Ground-state conditions on ⟨Z⟩ for the spin-1/2 XY model in a field on the pendant-spin square-kagome lattice, J = (1, 1, 1, 1), h = 1.2

Spins 1/2 with Pauli matrices X, Y, Z sit on the infinite square-kagome lattice with one extra site hanging from every site. Its 2D cell has twelve sites (A1, A2, B1 to B4, C1, C2, D1 to D4), and B3(0,−1) is B3 shifted by (0,−1) cells. Each cell's 18 bonds form four symmetry classes:
class 1, J₁ = 1: A1–B1, A1–B2, A1–B3(0,−1), A1–B4(0,−1), A2–B1(−1,0), A2–B2, A2–B3(−1,0), A2–B4 (making a connected net)
class 2, J₂ = 1: B1–B2, B1–B3, B2–B4, B3–B4 (making squares)
class 3, J₃ = 1: A1–C2, A2–C1 (to the pendant sites, making dimers)
class 4, J₄ = 1: B1–D1, B2–D3, B3–D4, B4–D2 (to the pendant sites, making dimers)
H = Σ J (XᵢXⱼ + YᵢYⱼ) − h Σ Zᵢ counts each bond once, with h = 1.2. Bound m(A), the mean of ⟨Z⟩ over the A sites, from both sides, for every periodic state that has the least energy per site, e.

Bounds and ranges are rounded outwards (lower ends down, upper ends up), and a tiny safety margin can shift even round values. Widths and percentages come from the printed numbers.

Let t₁, t₂, t₃, t₄ be the means of ⟨XX + YY⟩ over each class and m(A), m(B), m(C), m(D) those of ⟨Z⟩ over each letter's sites. Then e = (2/3)t₁ + (1/3)t₂ + (1/6)t₃ + (1/3)t₄ − 0.2 m(A) − 0.4 m(B) − 0.2 m(C) − 0.4 m(D). Averaged over spin rotations about z, a bond has ⟨XX⟩ = ⟨YY⟩ = t/2. A ground state is stationary, ⟨[H, O]⟩ = 0 for any local O. It is also stable, ⟨P†[H, P]⟩ ≥ 0, as no local operator P can lower its energy (Bratteli–Kishimoto–Robinson). Both conditions are linear in the state, so they survive averaging over symmetries.

Call A1 site 0 and its neighbours B1, B2, B3(0,−1), B4(0,−1), C2 sites 1 to 5. Then
  [H, X₀]/2i = −1.2 Y₀ − Z₀Y₁ − Z₀Y₂ − Z₀Y₃ − Z₀Y₄ − Z₀Y₅
  [H, Y₀]/2i = 1.2 X₀ + Z₀X₁ + Z₀X₂ + Z₀X₃ + Z₀X₄ + Z₀X₅
For P = aX₀ + ibY₀, stability reads a²(1.2 m(A) − 2t₁ − 0.5 t₃) + 2ab(−1.2) + b²(1.2 m(A) − 2t₁ − 0.5 t₃) ≥ 0 for all real a and b. In particular a = ±b gives 2.4 m(A) − 4t₁ − t₃ − 2.4 ≥ 0 and 2.4 m(A) − 4t₁ − t₃ + 2.4 ≥ 0.
Stationarity of Y₀X₁, with equivalent strings merged and A2(1,0) as site 6, B3 as site 7 and D1 as site 8, is
  m(A) − m(B) − ⟨Y₀Z₁Y₂⟩ − ⟨Y₀Z₁Y₆⟩ − ⟨Y₀Z₁Y₇⟩ − ⟨Y₀Z₁Y₈⟩ + ⟨Z₀X₁X₂⟩ + ⟨Z₀X₁X₃⟩ + ⟨Z₀X₁X₄⟩ + ⟨Z₀X₁X₅⟩ = 0.

Any state bounds e from above. These repeat a unit along the given cell vectors, perhaps with commuting or disjoint gates on top, so that interval arithmetic can evaluate them on the infinite lattice.
optimized unit | repeated by | e ≤
twelve unentangled spins | (1,0) (0,1) | −1.4166
twelve spins with 18 commuting gates exp(−iθSᶻSᶻ), one a bond, in local axes | (1,0) (0,1) | −1.4739
one 12-site cluster | (1,0) (0,1) | −1.4978
one 12-site cluster joined by two 4-site gates | (1,0) (0,1) | −1.5069

The matrix ⟨P†Q⟩ over any list of operators is positive semidefinite in every state. A ground state averaged over symmetries keeps its energy, so entries can be equated under translations and 8 point operations, and many vanish or coincide by spin symmetries and time reversal. Optimizing over the remaining entries, or moments, is a semidefinite program, whose dual certificate is verified in interval arithmetic. Lists are centred on A1, B1, C1 and D1, with 1 included, and reach is the sum of an operator's sites' distances from the centre, in bonds. This positivity uses X, Y, Z to reach 2 (54+51+18+18); H's own bond strings to reach 2 (14+14+2+2); other Pauli strings on bonds to reach 2 (49+49+7+7); products of spins two steps apart to reach 2 (180+171+36+36). Stability uses X, Y, Z to reach 1 (18+18+6+6); bond strings to reach 1 (45+45+9+9). The equations come from those short products O of two listed operators whose commutator needs no new moment. Each row minimizes and maximizes m(A), and also e where no trial energy is assumed.
row | constraints | moments | equations | m(A) | width, of the possible 2 | e | seconds for m(A)
1 | positivity, and e at most the unentangled state's | 1347 | 0 | −0.721 to 1.000 | 86% | ≥ −1.5893 | 5
2 | positivity, and e at most the best trial state's | 1347 | 0 | −0.497 to 0.973 | 74% | ≥ −1.5893 | 6
3 | positivity and stationarity, with no trial state | 1347 | 38 | −1.000 to 1.000 | 100% | −1.5860 to 2.0266 | 4
4 | row 3, and stability for P on one site | 1347 | 38 | −0.417 to 1.000 | 71% | −1.5860 to −1.1999 | 5
5 | row 3, and stability for sums of one-site operators | 1347 | 38 | −0.215 to 1.000 | 61% | −1.5860 to −1.2000 | 6
6 | row 5, with bond strings in those sums | 1347 | 38 | −0.155 to 1.000 | 58% | −1.5860 to −1.2236 | 6
7 | row 6 without stationarity | 1347 | 0 | −0.211 to 1.000 | 61% | −1.5882 to −1.2179 | 5
8 | row 6, and e at most the best trial state's | 1347 | 38 | −0.144 to 0.956 | 55% | ≥ −1.5860 | 6
9 | row 8 with longer lists | 2998 | 138 | −0.131 to 0.937 | 53% | ≥ −1.5700 | 65

Row 9 takes H's own bond strings to reach 4 (50+46+14+14); three-spin products to reach 2 (270+270+0+0) for positivity and X, Y, Z to reach 2 (54+51+18+18) for stability. The trial energy alone (row 2) leaves a window of 1.47, stability and stationarity alone (row 6) leave 1.155, and together (row 8) they leave 1.1. With no wavefunction at all, the conditions prove e ≤ −1.2236, which is weaker than even the unentangled state.

The rows' certificates aren't printed. Row 9 gives the best lower bound on e, and a trial state the best upper one. So −1.5700 ≤ e ≤ −1.5069, which is 0.0903 to 0.1534 below the unentangled state's −1.4166. Diagonalizing 12 sites with periods (1,0) (0,1) gives an uncertified −1.5546.
The result is −0.131 ≤ m(A) ≤ 0.937, from row 9. The unentangled state has 0.450, and the best trial state has 0.331. Row 8 also bounds other symmetry-averaged means:
mean | proved range
t₁ | −0.949 to −0.090
t₂ | −1.174 to 0.471
t₃ | −1.838 to −0.023
XX on A1–D1 (2 steps apart) | −0.007 to 0.372
XX on A1–B3 (2 steps apart) | −0.405 to 0.413
XX on A1–D2 (3 steps apart) | −0.363 to 0.369

At other fields, row 6 needs no trial state to give:
h | m(A) | e | width of e's range, relative to its lower end
0.45 | −0.148 to 0.409 | −1.3686 to −1.0108 | 26%
0.7 | −0.161 to 0.650 | −1.4125 to −1.0196 | 28%
0.95 | −0.162 to 0.916 | −1.4850 to −1.0667 | 28%
1.45 | −0.147 to 1.000 | −1.7236 to −1.4583 | 15%
1.7 | −0.092 to 1.000 | −1.8830 to −1.7011 | 9.7%
2.2 | 0.169 to 1.000 | −2.2478 to −2.1997 | 2.1%